How much frustration a ferromagnet on the bilayer J₁–J₂ square lattice survives, J = (−1, J₂, −1)

Spins 1/2 sit on the infinite bilayer J₁–J₂ square lattice. Its 2D cell has two sites (A1, A2), and A1(1,0) is A1 shifted by (1,0) cells. Each cell's nine bonds form three symmetry classes:
class 1, J₁ = −1: A1–A1(1,0), A1–A1(0,1), A2–A2(1,0), A2–A2(0,1) (in a layer, making separate nets)
class 2, J₂ > 0: A1–A1(1,1), A1–A1(1,−1), A2–A2(1,1), A2–A2(1,−1) (in a layer, making separate nets)
class 3, J₃ = −1: A1–A2 (rungs, making dimers)
H = Σ J Sᵢ·Sⱼ counts each bond once, with ħ = 1. Bound J₂*, the largest J₂ at which the fully polarized state is a ground state.

Bounds are rounded outwards (lower ones down, upper ones up), and a tiny safety margin can shift even round values. Gaps and percentages come from the printed bounds.

Let p₁, p₂, p₃ average the singlet projector Π = 1/4 − S·S by class. A cell's energy exceeds the polarized state's by 4p₁ − 4J₂p₂ + p₃. Three spins obey aΠ₁₂ + bΠ₂₃ ≥ Π₁₃/(1/a + 1/b) for a, b > 0, like conductances in series. The path A1–A1(1,0)–A1(1,1) spans a class-2 bond. Sharing each ferromagnetic coupling among that path's symmetry copies gives 1/2 to each of its two class-1 bonds. So J₂* ≥ 1/(2 × 2) = 1/4.

To test magnons of long wavelength, tilt the spins by small angles proportional to u = 0, 0 on A1, A2, growing by 1 and 0 per cell along the axes. A bond's Π is then proportional to (Δu)², and by class Σ(Δu)² is 2 × 1² = 2, 4 × 1² = 4 and 0. So J₂* ≤ 2/4 = 1/2 = 0.5.

Each of these optimized states lies below the polarized one for J₂ over its entry, by interval arithmetic.
state | J₂* ≤
two magnons over 3000 nearby relative positions, with Bloch phases (0°, 0°) per cell | 0.457
three magnons over 9000 nearby relative positions, with Bloch phases (0°, 0°) per cell | 0.468
four magnons over 12000 nearby relative positions, with Bloch phases (0°, 0°) per cell | 0.477
four unentangled spins, repeated by (1,0) (0,2), with p₂ = 0.50 | 0.501
two 12-site clusters, repeated by (3,0) (1,4), with p₂ = 0.51 | 0.444
one 16-site cluster joined by four 4-site gates, repeated by (2,2) (2,−2), with p₂ = 0.55 | 0.435

Spread the coefficients of 4p₁ − 4J₂p₂ + p₃ over a cluster to make an operator W, perhaps with added terms whose weights cancel over equivalent places. If W ≥ 0, then summing its symmetry copies shows that no state lies below the polarized one, so J₂* ≥ J₂. Here are six of 47 clusters tried with tuned weights, each the best trade-off of bound and simplicity in its size range, except III, picked as a weaker contrast:
I, a tetrahedron with one of its 16 neighbours: A1, A1(1,0), A1(0,−1), A1(1,−1), A2(0,−1)
II, A1 with seven of its nine neighbours: A1, A1(−1,0), A1(1,0), A1(0,1), A1(0,−1), A1(−1,1), A1(−1,−1), A2
III, a class-3 bond with eight of its 16 neighbours: A1, A2, A1(1,0), A1(−1,0), A1(0,1), A1(0,−1), A2(1,0), A2(−1,0), A2(0,1), A2(0,−1)
IV, A1 with its nine neighbours and one further site: A1, A1(−1,0), A1(1,0), A1(0,1), A1(0,−1), A1(−1,1), A1(−1,−1), A2, A1(−2,0), A1(1,1), A1(1,−1)
V, a class-3 bond with eleven of its 16 neighbours: A1, A2, A1(−1,0), A1(0,1), A1(0,−1), A1(1,0), A1(−1,1), A1(−1,−1), A2(−1,0), A2(0,1), A2(0,−1), A1(1,1), A1(1,−1)
VI, A1 with its nine neighbours and four further sites: A1, A2, A1(1,0), A1(−1,0), A1(0,1), A1(0,−1), A1(1,1), A1(1,−1), A1(−1,1), A1(−1,−1), A2(1,0), A2(−1,0), A2(0,1), A2(0,−1)
The table has the best J₂ at which a search by Newton's method certified each, to 0.001, with the number of free weights in brackets.
cluster | sites | equal weights | tuned weights | added pair terms | added four-site terms | gap relative to 0.435 | seconds
I | 5 | 0.273 | 0.283 (2) | none free | none free | 35% | 0.2
II | 8 | 0.245 | 0.328 (6) | 0.332 (11) | 0.333 (64) | 23% | 0.9
III | 10 | 0.249 | 0.249 (1) | none free | none free | 43% | 2
IV | 11 | 0.250 | 0.354 (11) | 0.356 (23) | not run | 18% | 5
V | 13 | 0.320 | 0.365 (14) | 0.369 (36) | not run | 15% | 23
VI | 14 | 0.284 | 0.368 (5) | 0.372 (10) | not run | 14% | 12

At J₂ = 0.36, number the sites of VI from 1 to 14 and share out these weights evenly:
Π, class 1, total 4: 2.3 over 1–3, 1–4, 1–5, 1–6; 0.1 over 2–11, 2–12, 2–13, 2–14; 1.6 over 3–7, 3–8, 4–9, 4–10, 5–7, 5–9, 6–8, 6–10
Π, class 2, total −1.44: −0.7 over 1–7, 1–8, 1–9, 1–10; −0.7 over 3–5, 3–6, 4–5, 4–6; −0.04 over 11–13, 11–14, 12–13, 12–14
Π, class 3, total 1: 0.4 over 1–2; 0.6 over 3–11, 4–12, 5–13, 6–14
Interval Cholesky factorization proves W ≥ 0.0094 outside the polarized multiplet, where it vanishes, so J₂* ≥ 0.36. The table's 0.368 comes from a separate certificate at that J₂, with the weights tuned to seven decimals.

The best lower bound is the table's entry for VI with added pair terms, whose certificate isn't printed. So 0.372 ≤ J₂* ≤ 0.435. Cluster VI closes 66% of the distance from 0.25 to 0.435. The softest single magnon found would put the threshold at 0.500, which the state of one 16-site cluster joined by four 4-site gates proves too high by at least 0.065.